Testing six moments of three qubits

X, Y, Z are Pauli matrices. Does any state have these means?
  (a) ⟨X₃⟩ = −0.1, ⟨Z₁Z₂⟩ = 0.7, ⟨Z₁Z₃⟩ = 0.2, ⟨Z₂Z₃⟩ = 0.4, ⟨Y₁Z₂Y₃⟩ = −0.8, ⟨Z₁Z₂X₃⟩ = −0.4
  (b) ⟨X₃⟩ = −0.4, ⟨Z₁Z₂⟩ = 0.2, ⟨Z₁Z₃⟩ = 0.4, ⟨Z₂Z₃⟩ = 0.4, ⟨Y₁Z₂Y₃⟩ = −1, ⟨Z₁Z₂X₃⟩ = −0.4
  (c) ⟨X₃⟩ = −0.6, ⟨Z₁Z₂⟩ = 0.2, ⟨Z₁Z₃⟩ = −0.8, ⟨Z₂Z₃⟩ = 0.2, ⟨Y₁Z₂Y₃⟩ = 0.4, ⟨Z₁Z₂X₃⟩ = 0.1
  (d) ⟨X₃⟩ = 0.5, ⟨Z₁Z₂⟩ = 0.6, ⟨Z₁Z₃⟩ = −0.2, ⟨Z₂Z₃⟩ = 0.4, ⟨Y₁Z₂Y₃⟩ = 0, ⟨Z₁Z₂X₃⟩ = −0.4

(a) For A = x₁ + x₂·iY₁X₃ + x₃·Z₁Z₃ + x₄·Z₂Z₃ + x₅·iZ₂Y₃ with real x, every state has ⟨A†A⟩ = xᵀMx ≥ 0. Here Mᵢⱼ is the real part of ⟨Oᵢ†Oⱼ⟩, for the operators O in A:
  M₁₁ = 1; M₁₂ = 0; M₁₃ = ⟨Z₁Z₃⟩; M₁₄ = ⟨Z₂Z₃⟩; M₁₅ = 0
  M₂₂ = 1; M₂₃ = 0; M₂₄ = −⟨Y₁Z₂Y₃⟩; M₂₅ = 0
  M₃₃ = 1; M₃₄ = ⟨Z₁Z₂⟩; M₃₅ = ⟨Z₁Z₂X₃⟩
  M₄₄ = 1; M₄₅ = ⟨X₃⟩
  M₅₅ = 1
With the given numbers, M = [[1, 0, 0.2, 0.4, 0], [0, 1, 0, 0.8, 0], [0.2, 0, 1, 0.7, −0.4], [0.4, 0.8, 0.7, 1, −0.1], [0, 0, −0.4, −0.1, 1]]. No principal 2 × 2 minor is negative. Completing squares,
  10xᵀMx = (2/5)(5x₂ + 4x₄)² + (2/5)(5x₁ + x₃ + 2x₄)² + (1/50)(31x₃ + 10x₄ − 5x₅)² + (1/950)(−9x₃ + 95x₅)² − (922/95)x₃².

The squared forms are independent, so a negative coefficient makes xᵀMx negative for some x, and no state has these means. For example, A = 1 + 2iY₁X₃ + 2Z₁Z₃ − 3Z₂Z₃ demands 18 + 4⟨Z₁Z₃⟩ − 6⟨Z₂Z₃⟩ + 12⟨Y₁Z₂Y₃⟩ − 12⟨Z₁Z₂⟩ ≥ 0, but 18 + 4·0.2 − 6·0.4 + 12·(−0.8) − 12·0.7 = −1.6.

(b) With the given numbers, M = [[1, 0, 0.4, 0.4, 0], [0, 1, 0, 1, 0], [0.4, 0, 1, 0.2, −0.4], [0.4, 1, 0.2, 1, −0.4], [0, 0, −0.4, −0.4, 1]]. Completing squares,
  5xᵀMx = 5(x₂ + x₄)² + (1/5)(5x₁ + 2x₃ + 2x₄)² + (1/5)(−2x₃ − 2x₄ + 5x₅)² + (1/85)(17x₃ − 3x₄)² − (29/17)x₄².

No state has these means: A = 1 + iY₁X₃ − 2Z₂Z₃ − iZ₂Y₃ demands 7 − 4⟨Z₂Z₃⟩ + 4⟨Y₁Z₂Y₃⟩ + 4⟨X₃⟩ ≥ 0, but 7 − 4·0.4 + 4·(−1) + 4·(−0.4) = −0.2.

(c) With the given numbers, M = [[1, 0, −0.8, 0.2, 0], [0, 1, 0, −0.4, 0], [−0.8, 0, 1, 0.2, 0.1], [0.2, −0.4, 0.2, 1, −0.6], [0, 0, 0.1, −0.6, 1]]. Completing squares,
  10xᵀMx = (2/5)(5x₂ − 2x₄)² + (2/5)(5x₁ − 4x₃ + x₄)² + (1/10)(x₃ − 6x₄ + 10x₅)² + (7/50)(5x₃ + 6x₄)² − (16/25)x₄².

No state has these means: A = 3 − iY₁X₃ + 3Z₁Z₃ − 3Z₂Z₃ − 2iZ₂Y₃ demands 32 + 18⟨Z₁Z₃⟩ − 18⟨Z₂Z₃⟩ − 6⟨Y₁Z₂Y₃⟩ − 18⟨Z₁Z₂⟩ − 12⟨Z₁Z₂X₃⟩ + 12⟨X₃⟩ ≥ 0, but 32 + 18·(−0.8) − 18·0.2 − 6·0.4 − 18·0.2 − 12·0.1 + 12·(−0.6) = −0.4.

(d) With the given numbers, M = [[1, 0, −0.2, 0.4, 0], [0, 1, 0, 0, 0], [−0.2, 0, 1, 0.6, −0.4], [0.4, 0, 0.6, 1, 0.5], [0, 0, −0.4, 0.5, 1]]. Completing squares,
  10xᵀMx = 10x₂² + (2/5)(5x₁ − x₃ + 2x₄)² + (1/10)(−4x₃ + 5x₄ + 10x₅)² + (2/25)(10x₃ + 11x₄)² − (189/50)x₄².

No state has these means: A = 1 + Z₁Z₃ − Z₂Z₃ + iZ₂Y₃ demands 4 + 2⟨Z₁Z₃⟩ − 2⟨Z₂Z₃⟩ − 2⟨Z₁Z₂⟩ + 2⟨Z₁Z₂X₃⟩ − 2⟨X₃⟩ ≥ 0, but 4 + 2·(−0.2) − 2·0.4 − 2·0.6 + 2·(−0.4) − 2·0.5 = −0.2.